NO¹⁴⁺ at a bond length of 4, lowest δ state: from a local energy fitted at a few configurations to a proof

An electron moves around two fixed nuclei on the z axis: A, of charge 8, at z = −2, and B, of charge 7, at z = 2. Its distances are a from A and b from B. E is the lowest level with angular momentum 2 about the z axis. In atomic units, without the constant Coulomb energy between A and B,
  H = −∇²/2 + V, with V = −8/a − 7/b.
A large variational calculation gives E ≈ −5.27510 (computed), and the continuum for this symmetry starts at 0. The task is to prove a lower bound without a basis set.

The configurations are |a − b| ≤ 4 ≤ a + b. Let c = (a² + b² − 16)/(2ab), the cosine of the angle between the directions to A and B. The lowest state is unique and has no nodes beyond those that its symmetry forces, so it is χ times a function of a and b, where χ = (x + iy)². As ∇²χ = 0, ∇²(χf) = χΔf, where Δf = ∇²f + 2∇χ·∇f/χ. Then
  |∇a|² = 1, |∇b|² = 1, ∇a·∇b = c, Δa = 6/a, Δb = 6/b.

The local energy of φ = χ exp(−S) is
  W = Hφ/φ = V + ΔS/2 − |∇S|²/2.
For any state ψ of this form, integration by parts gives ⟨ψ|H − W|ψ⟩ = ∫|∇ψ − ψ∇φ/φ|²/2 ≥ 0, so E ≥ inf W (Barta's inequality). Here S must be finite inside the region. It may have cusps, but no kink across a surface, which would add a delta function to W. It is easy to choose the coefficients that maximize the lowest W on a sample of configurations, but that proves nothing, since the optimum tends to push W down wherever it is not sampled. So minimize W numerically to find a counterexample, a simple configuration where W is lower, add it to the sample, and optimize again. The coefficients are rounded one at a time, optimizing the rest again. Rounding can lower W a little. The final bound is a round number just below inf W, and its gap to E comes from the printed numbers. Where W can diverge, the constraint is that its leading coefficient is not negative. Limits are for ε → 0⁺.

Take S = αa + βb + γ ln(9 − a + b) + δ(a − b)⁴ + η ln(2 + a + b), for which
  ∂S/∂a = α + 4δ(a − b)³ + η/(2 + a + b) − γ/(9 − a + b),
  ∂S/∂b = β − 4δ(a − b)³ + η/(2 + a + b) + γ/(9 − a + b),
  ΔS = 6α/a + 24δ(a − b)³/a + 6β/b − 24δ(a − b)³/b + 24δ(a − b)² − 24δc(a − b)² + 6η/(a(2 + a + b)) + 6η/(b(2 + a + b)) − 2η/(2 + a + b)² − 2ηc/(2 + a + b)² − 6γ/(a(9 − a + b)) + 6γ/(b(9 − a + b)) − 2γ/(9 − a + b)² + 2γc/(9 − a + b)².
The last three terms of S were picked by scanning about 25 simple ones, with constants sized from the variational wave function. That scan already optimized S over all configurations, and proved E ≥ −5.313 with
  S = 4.94a − 1.737b + 24.6 ln(9 − a + b) + 0.0007(a − b)⁴ − 1.2 ln(2 + a + b).
Here the coefficients are found again from a sample, and the known optimum's gap to E sets how finely to round, and when to stop.

Begin with a sample of typical configurations, drawn at random from the variational wave function and moved to the nearest points of a coarse grid:
  a = 0.75, b = 4.25 (on the side of A): W ≈ −12.3137 + 4α + 0.705882β − 0.267294γ − 478.471δ + 0.643457η − (0.707107α + 0.291162β − 0.0332756γ − 71.3346δ + 0.14261η)² − (0.644379β + 0.0515504γ + 110.511δ + 0.0920542η)²
  a = 1, b = 3.5 (on the side of A): W ≈ −10 + 3α + 0.857143β − 0.196867γ − 29.4643δ + 0.579036η − (0.707107α − 0.277792β − 0.0856434γ − 61.5562δ + 0.0660484η)² − (0.650255β + 0.0565439γ + 40.6409δ + 0.100039η)²
  a = 1.75, b = 5.25 (on the side of A): W ≈ −5.9048 + 1.7143α + 0.57143β − 0.092735γ − 166δ + 0.2318η − (0.70711α + 0.5628β − 0.011545γ − 24.749δ + 0.1411η)² − (0.42809β + 0.034247γ + 73.417δ + 0.047565η)²
  a = 1.5, b = 4.5 (on the side of A): W ≈ −6.8889 + 2α + 0.66667β − 0.11471γ − 88δ + 0.31019η − (0.70711α + 0.34046β − 0.030554γ − 39.598δ + 0.13095η)² − (0.61975β + 0.051646γ + 66.933δ + 0.077469η)²
  a = 1, b = 4 (on the side of A): W = −α²/2 − αβ/8 + 7αγ/96 + 189αδ/2 − 9αη/56 − β²/2 − 7βγ/96 − 189βδ/2 − 9βη/56 − 7γ²/1152 − 63γδ/4 − 10206δ² − 9η²/392 + 3α + 3β/4 − 223γ/1152 − 297δ/2 + 201η/392 − 39/4
  a = 1.25, b = 3.75 (on the side of A): W ≈ −8.26667 + 2.4α + 0.8β − 0.146994γ − 22δ + 0.437551η − (0.707107α − 0.0282843β − 0.063947γ − 45.9619δ + 0.0969746η)² − (0.706541β + 0.0614383γ + 44.1588δ + 0.100934η)²

Round 1. The best coefficients for the sample are about η = −1.33, δ = −0.02, γ = −343, β = 30.808 and α = −27.663, and the lowest W in it is then −5.093. That is above the computed E, so W must be lower somewhere else.
A counterexample is a = 4 + ε, b = ε (at B), where
  εW → 3β + 3γ/5 − 768δ + η/2 − 7.
With these coefficients that is −110, so W → −∞. Add it to the sample.

Round 2. The best coefficients for the sample are about η = −1.25, δ = 0.0032, γ = 29, β = −2.41 and α = 5.612, and the lowest W in it is then −5.278.
A counterexample is a = ε, b = 4 + ε (at A), where
  εW → 3α − 3γ/13 − 768δ + η/2 − 8.
With these coefficients that is −0.94, so W → −∞. Add it to the sample.

Round 3. The best coefficients for the sample are about η = −1.2, δ = 0.00048, γ = 20, β = −1.333 and α = 4.529, and the lowest W in it is then −5.297.
A counterexample is a = 3.95, b = 0.05 (between A and B, on the side of B), where
  W ≈ −142.03 + 0.75949α + 60β + 11.539γ − 13691δ + 10.127η − (0.70711α − 0.70711β − 0.2773γ + 335.56δ)².
With these coefficients that is −8.05. Add it to the sample.

Round 4. The best coefficients for the sample are about η = −1.2, δ = 0.00051, γ = 20.6, β = −1.385 and α = 4.582, and the lowest W in it is then −5.298.
A counterexample is a = 3.8, b = 0.2 (between A and B, on the side of B), where
  W ≈ −37.105 + 0.78947α + 15β + 2.563γ − 2341δ + 2.6316η − (0.70711α − 0.70711β − 0.26189γ + 263.93δ)².
With these coefficients that is −6.90. Add it to the sample.

Round 5. The best coefficients for the sample are about η = −1.2, δ = 0.00057, γ = 22.3, β = −1.53 and α = 4.728, and the lowest W in it is then −5.302.
A counterexample is a = 3.6, b = 0.4 (between A and B, on the side of B), where
  W ≈ −19.7222 + 0.833333α + 7.5β + 1.08997γ − 628.053δ + 1.38889η − (0.707107α − 0.707107β − 0.24383γ + 185.364δ)².
With these coefficients that is −5.798. Add it to the sample.

Round 6. The best coefficients for the sample are about η = −0.55, δ = 0.00075, γ = 23.7, β = −1.746 and α = 4.774, and the lowest W in it is then −5.306.
A counterexample is a = 0.1, b = 4.1 (on the axis, on the side of A), where
  W ≈ −81.7073 + 30α + 0.731707β − 2.25141γ − 7492.68δ + 4.9047η − (0.707107α + 0.707107β + 0.228099η)².
With these coefficients that is −5.503. Add it to the sample.

Round 7. The best coefficients for the sample are about η = −1.2, δ = 0.00065, γ = 24.2, β = −1.694 and α = 4.895, and the lowest W in it is then −5.307.
A counterexample is a = 3.5, b = 0.5 (between A and B, on the side of B), where
  W ≈ −16.286 + 0.85714α + 6β + 0.80159γ − 339.43δ + 1.1429η − (0.70711α − 0.70711β − 0.2357γ + 152.74δ)².
With these coefficients that is −5.342. Add it to the sample.

Round 8. The best coefficients for the sample are about η = −1.2, δ = 0.00066, γ = 24.5, β = −1.72 and α = 4.921, and the lowest W in it is then −5.307.
A counterexample is a = 1.2, b = 3.9 (on the side of A), where
  W ≈ −8.4615 + 2.5α + 0.76923β − 0.15473γ − 54.862δ + 0.43924η − (0.70711α + 0.049105β − 0.056239γ − 51.806δ + 0.10651η)² − (0.7054β + 0.060291γ + 55.538δ + 0.099352η)².
With these coefficients that is −5.311. Add it to the sample.

Round 9. The best coefficients for the sample are about η = −1.3, δ = 0.00075, γ = 24.8, β = −1.747 and α = 4.984, and the lowest W in it is then −5.309.
A counterexample is a = 2, b = 6 (on the axis, on the side of A), where
  W ≈ −5.167 + 1.5α + 0.5β − 0.07692γ − 256δ + 0.18η − (0.7071α + 0.7071β + 0.1414η)².
With these coefficients that is −5.329. Add it to the sample.

Round 10. The best coefficients for the sample are about η = −1.1, δ = 0.00074, γ = 24.4, β = −1.736 and α = 4.918, and the lowest W in it is then −5.309.
A counterexample is a = 0.5, b = 4.5 (on the axis, on the side of A), where
  W = −α²/2 − αβ − 2αη/7 − β²/2 − 2βη/7 − 2η²/49 + 6α + 2β/3 − 16γ/39 − 4096δ/3 + 134η/147 − 158/9.
With these coefficients that is −5.340. Add it to the sample.

Round 11. The best coefficients for the sample are about η = −1.24, δ = 0.00065, γ = 24.4, β = −1.702 and α = 4.917, and the lowest W in it is then −5.310.
No configuration is much lower now. With S = 4.917a − 1.702b + 24.4 ln(9 − a + b) + 0.00065(a − b)⁴ − 1.24 ln(2 + a + b), the inequality W ≥ −5.314, with its denominators cleared, was verified rigorously for all configurations by Bernstein subdivision. That proves E ≥ −5.314, which leaves a gap of 0.039 to the computed E. This bound is worse than the −5.313 that the scan had already proved. Without rounding, the lowest W in the sample could reach −5.310 (computed). So no coefficients can give more than about that, and the rest of the gap needs more terms.